The Si–O midpoint density in SiO₂ from energy bounds alone

SiO₂ is linear, in the order O–Si–O along z. It has O–Si = 1.52 Å. Ĥ is the Coulomb Hamiltonian of 10 electrons (20 more are frozen) in 8 orbitals: 4σu² 2πu⁴ 1πg⁴ of Hartree–Fock (RHF) in cc-pVDZ, and the span of their 3 most occupied MP2 natural virtuals. Its rounded integrals define a finite-basis problem, not the continuum one. Energies are in mEh, with totals counted from E(RHF) = −438.629 Eh. The Fock levels are 4σu −559 (88% on O), 2πu −544 (73% on O), 1πg −499 (100% on O), 6σg 305 (55% on Si) and 3πu 355 (68% on Si). Percentages are uncertified weights of orbitals on sets of like atoms and, below, of vectors in excitations i → a of the RHF determinant (only the largest are listed).

ψ is the lowest of 178 ¹Ag states (in D₂h), and A is the Si–O midpoint density, the density of all electrons halfway between those nuclei, averaged over the 2 such bonds (in a₀⁻³). Operators are projected on these states. Enclose ⟨A⟩ in ψ from the concavity of the lowest energy of Ĥ + λA, using a sharp floor under the second level and these trial states, found anew at each λ in fixed orbitals: configuration interaction truncated by excitation rank. Bounds are rounded outwards. Widths are taken from the printed bounds; other table entries, intermediate steps and diagnostics use unrounded values.

As exceptions, the worked example's bounds on ⟨A⟩, its δ, each λ* and ratios quoted in the text come from the printed numbers. The Ritz bound U is rounded up, and Temple's L down.

The RHF value is 0.208. A's spectrum lies between A₋ = 0.145 and A₊ = 0.2105. With ψ as a trial state, the lowest ¹Ag level of Ĥ + λ(A − 0.2078) obeys E₀(λ) ≤ E₀(0) + λ(⟨A⟩ − 0.2078). So ⟨A⟩ is enclosed by a Ritz bound U ≥ E₀(0) and Temple's L = E − σ²/(β − E) ≤ E₀(±λ), where E and σ are a trial state's mean energy and spread. β is the second level (at λ = 0, 90% 2πu → 3πu) rounded down, and is proved by an untimed Cholesky factorization after lifting the lowest state. λ is in mEh per a₀⁻³.

CISDT (68 functions) has U = −80.6. At λ = 10000, L = −90.12 − 86.697²/(422 + 90.12) ≈ −104.8, so ⟨A⟩ ≥ 0.2078 + (−104.8 + 80.6)/10000 ≈ 0.2053. At λ = −50000, L = −65.56 − 58.779²/(473 + 65.56) ≈ −72.0, so ⟨A⟩ ≤ 0.2078 + (−80.6 + 72.0)/50000 ≈ 0.2077.
λ | E | σ | β | L | ⟨A⟩
−200000 | −61.1 | 50.6 | 177 | −71.9 | ≤ 0.2078
−100000 | −61.9 | 53.8 | 432 | −67.8 | ≤ 0.2077
−50000 | −65.6 | 58.8 | 473 | −72.0 | ≤ 0.2077
−20000 | −71.5 | 65.7 | 467 | −79.6 | ≤ 0.2078
−10000 | −75.2 | 69.8 | 462 | −84.3 | ≤ 0.2082
0 | −80.7 | 75.9 | 454 | −91.5 | –
2000 | −82.1 | 77.5 | 452 | −93.4 | ≥ 0.2014
5000 | −84.6 | 80.3 | 447 | −96.8 | ≥ 0.2045
10000 | −90.1 | 86.7 | 422 | −104.8 | ≥ 0.2053
20000 | −160.3 | 177 | −106 | −737.4 | ≥ 0.1749
50000 | −1975.3 | 135 | −1973 | −9911.3 | ≥ 0.0111

Summed over excited states, the uncertified curvature −E₀″(0) is χ = 2×0.00269²/1294 (29% 1πg² → 3πu²) + 2×0.00132²/1335 (37% 4σu² → 3πu²) + 2×0.00138²/1418 (60% 2πu² → 3πu²) + 2×0.00393²/1645 (36% 4σu 1πg → 6σg 3πu) + … ≈ 4.13×10⁻⁸. If the uncertainty δ = U − L(0) = 10.9 and χ stayed constant, ±λ would give a width of 2δ/λ + χλ, which is least, 0.0019, at λ* = √(21.8/(4.13×10⁻⁸)) ≈ 23000. Of the actual 0.0024, rounding aside, about 55% comes from the errors of L, 33% from curvature and the rest from the error of U. Upper bounds E cannot replace L: doing so at λ = ±2000 would claim [0.207075, 0.207146], and miss the true 0.207036.

For each trial space, trying round λ in a range set by λ*, the excitation gap and A's spread, and with the width in units of 0.000793, the distance from RHF's 0.207829 to the uncertified true 0.207036:
trial | dimension | ms each | δ | λ* | best λ tried | lower | upper | width
RHF | 1 | <0.1 | 300 | 120000 | 10000, −100000 | 0.175 | A₊ | 45
CISD | 26 | 0.2 | 38 | 43000 | 10000, −100000 | 0.2021 | 0.2080 | 7.4
CISDT | 68 | 0.4 | 11 | 23000 | 10000, −50000 | 0.2053 | 0.2077 | 3.0
CISDTQ | 138 | 0.9 | 2.0 | 9800 | 5000, −10000 | 0.20643 | 0.20735 | 1.2
CISDTQ5 | 166 | 1 | 0.056 | 1600 | ±2000 | 0.20696 | 0.20711 | 0.19

From CISDT to CISDTQ5, δ shrinks 200-fold and the width 16-fold. The RHF value, 0.207829, is first excluded by CISDT, and CISDTQ5 proves that correlation in this space lowers ⟨A⟩ by 0.00071 to 0.00087 a₀⁻³. The largest changes of occupation from RHF are 4σu −0.026, 2πu −0.029, 1πg −0.051, 6σg +0.027 and 3πu +0.079 (uncertified).

Varying O–Si, with new orbitals but λ kept near its best value above, CISDTQ5 gives:
O–Si | RHF value | β − U | δ | λ | lower | upper
1.30 Å | 0.33303 | 706 | 0.015 | ±1000 | 0.332585 | 0.332635
1.52 Å | 0.20783 | 537 | 0.056 | ±2000 | 0.20696 | 0.20711
1.80 Å | 0.12616 | 331 | 0.23 | ±2000 | 0.12425 | 0.12473
2.10 Å | 0.08156 | 127 | 0.27 | 1000, −2000 | 0.07884 | 0.07961

So ⟨A⟩ falls at each step from 1.30 Å to 2.10 Å.